The scattering length of the potential r²e^(−r) + 12e^(−3r) in the s wave, bounded by its Born series

In the continuum in three dimensions, H = −∇² + g v(r) (ħ = 1, mass ½), with v(r) = r²e^(−r) + 12e^(−3r). At zero energy and ℓ = 0 the radial function R approaches 1 − a/r. How tightly do N Born terms confine a at g = −0.12 and g = 1.2, and what changes with v multiplied by e^(−r)?

Bounds are rounded outwards (lower ones down, upper ones up), as is the limit on the eigenvalues x, but coefficients in formulas go to the nearest. Percentages, except shares of μ, come from the printed numbers.

Expand r R = Σ(−g)ⁿfₙ from the free solution f₀ = r. Later orders are bounded and solve −fₙ₊₁″ = v fₙ with fₙ₊₁(0) = 0. Then a = m₀g − m₁g² + m₂g³ − …, with mₙ = fₙ₊₁(∞).

v f₀ = r³e^(−r) + 12r e^(−3r)
f₁ = 224/9 − (24 + 18r + 6r² + r³)e^(−r) − (8/9 + 4r/3)e^(−3r)
m₀ = 224/9 ≈ 24.88889
v f₁ = 224r²e^(−r)/9 − (24r² + 18r³ + 6r⁴ + r⁵)e^(−2r) + 896e^(−3r)/3 − (288 + 216r + 656r²/9 + 40r³/3)e^(−4r) − (32/3 + 16r)e^(−6r)
f₂ = 50081/432 − (448/3 + 896r/9 + 224r²/9)e^(−r) + (315/8 + 477r/8 + 81r²/2 + 57r³/4 + 11r⁴/4 + r⁵/4)e^(−2r) − 896e^(−3r)/27 + (1285/48 + 2735r/144 + 209r²/36 + 5r³/6)e^(−4r) + (4/9 + 4r/9)e^(−6r)
m₁ = 50081/432 ≈ 115.9282
m₂ ≈ 572.6412, m₃ ≈ 2850.388, m₄ ≈ 14205.95, m₅ ≈ 70816.31, m₆ ≈ 353032.0

These are moments of a positive measure μ on the eigenvalues x of the Birman–Schwinger kernel K = √v (−∇²)⁻¹ √v, and a = ∫ g dμ/(1 + gx). Here Tr K = 22/3 ≈ 7.3333 and Tr K² = 1873/72 ≈ 26.014, which exceeds each x², so 0 < x < 1/0.196. For g > −0.196, Jensen's inequality for dμ shows that (224g/9)/(1 + 50081g/10752) is below a for repulsion and above it for attraction. For x dμ it gives a ≤ 224g/9 − (50081g²/432)/(1 + 4.93962g). For (1 − 0.196x)dμ, whose mean is (m₁ − 0.196m₂)/(m₀ − 0.196m₁) ≈ 1.70311, it gives a ≥ 3.25275g/(1 + 1.70311g) + 21.6361g/(1 + 250g/49). With m₀m₂ − m₁² ≈ 813.05, m₀m₃ − m₁m₂ ≈ 4557.7 and m₁m₃ − m₂² ≈ 2522.5, the two-point Gauss rule sharpens the first formula to (224g/9 + 23.5915g²)/(1 + 5.60570g + 3.10251g²). Decimals are shown rounded, while these formulas, the Born sums and the bounds use unrounded ones. The tables use such rules for N moments, fixing nodes at the ends of the range as needed (Radau, Lobatto), and gaps are relative to a as found by direct integration.

At g = −0.12 the sector has no bound state, since 0.12 < 0.196:
N | Born sum | lower | upper | gap
1 | −2.987 | −7.71 | −2.98 | 66%
2 | −4.656 | −7.30 | −6.77 | 7.4%
3 | −5.646 | −7.187 | −7.085 | 1.4%
4 | −6.237 | −7.139 | −7.11561 | 0.33%
5 | −6.590 | −7.1175 | −7.116377 | 0.016%
6 | −6.802 | −7.116453 | −7.11640756 | 0.00064%
Direct integration (uncertified) gives −7.11640809, so the four-term sum misses by 12% and the Gauss rule by 0.011%.

At g = 1.2 the series diverges, its radius being below m₀/m₁ ≈ 0.2147:
N | Born sum | lower | upper | gap
1 | 29.87 | 4.19 | 29.9 | 487%
2 | −137.1 | 4.53 | 6.43 | 36%
3 | 852.5 | 4.92 | 5.77 | 16%
4 | −5058 | 5.235 | 5.61 | 7.1%
5 | 30290 | 5.245 | 5.297 | 0.98%
6 | −181200 | 5.2812 | 5.294 | 0.24%
7 | 1084000 | 5.2815 | 5.28288 | 0.026%
Direct integration (uncertified) gives 5.28265, so the upper bound has 87% of the slack at N = 4.

With v multiplied by e^(−r):
v f₀ = r³e^(−2r) + 12r e^(−4r)
f₁ = 9/8 − (3/4 + 9r/8 + 3r²/4 + r³/4)e^(−2r) − (3/8 + 3r/4)e^(−4r)
m₀ = 9/8 = 1.125
v f₁ = 9r²e^(−2r)/8 + (27/2 − 3r²/4 − 9r³/8 − 3r⁴/4 − r⁵/4)e^(−4r) − (9 + 27r/2 + 75r²/8 + 15r³/4)e^(−6r) − (9/2 + 9r)e^(−8r)
f₂ = 72247/110592 − (27/64 + 9r/16 + 9r²/32)e^(−2r) − (3141/4096 − 477r/2048 − 81r²/256 − 57r³/256 − 11r⁴/128 − r⁵/64)e^(−4r) + (743/1728 + 173r/288 + 35r²/96 + 5r³/48)e^(−6r) + (27/256 + 9r/64)e^(−8r)
m₁ = 72247/110592 ≈ 0.6532751
m₂ ≈ 0.4399888, m₃ ≈ 0.3057934
Now Tr K = 9/8 = 1.125 and Tr K² = 1637/3072 ≈ 0.53288, so 0 < x < 1/1.36. For g > −1.36, 0.345619g/(1 + 0.232049g) + 0.779381g/(1 + 25g/34) ≤ a ≤ 9g/8 − (72247g²/110592)/(1 + 0.673512g). At g = −0.12 that is −0.1452389 ≤ a ≤ −0.1452343, around the integrated −0.1452366892, a gap of 0.0032% instead of 1.4%. The Gauss rule (9g/8 + 0.279848g²)/(1 + 0.829443g + 0.0905472g²) gives a ≤ −0.1452366793. Numerically, the largest x is 1/1.425 instead of 1/0.2006, and its share of μ 78% instead of 92%.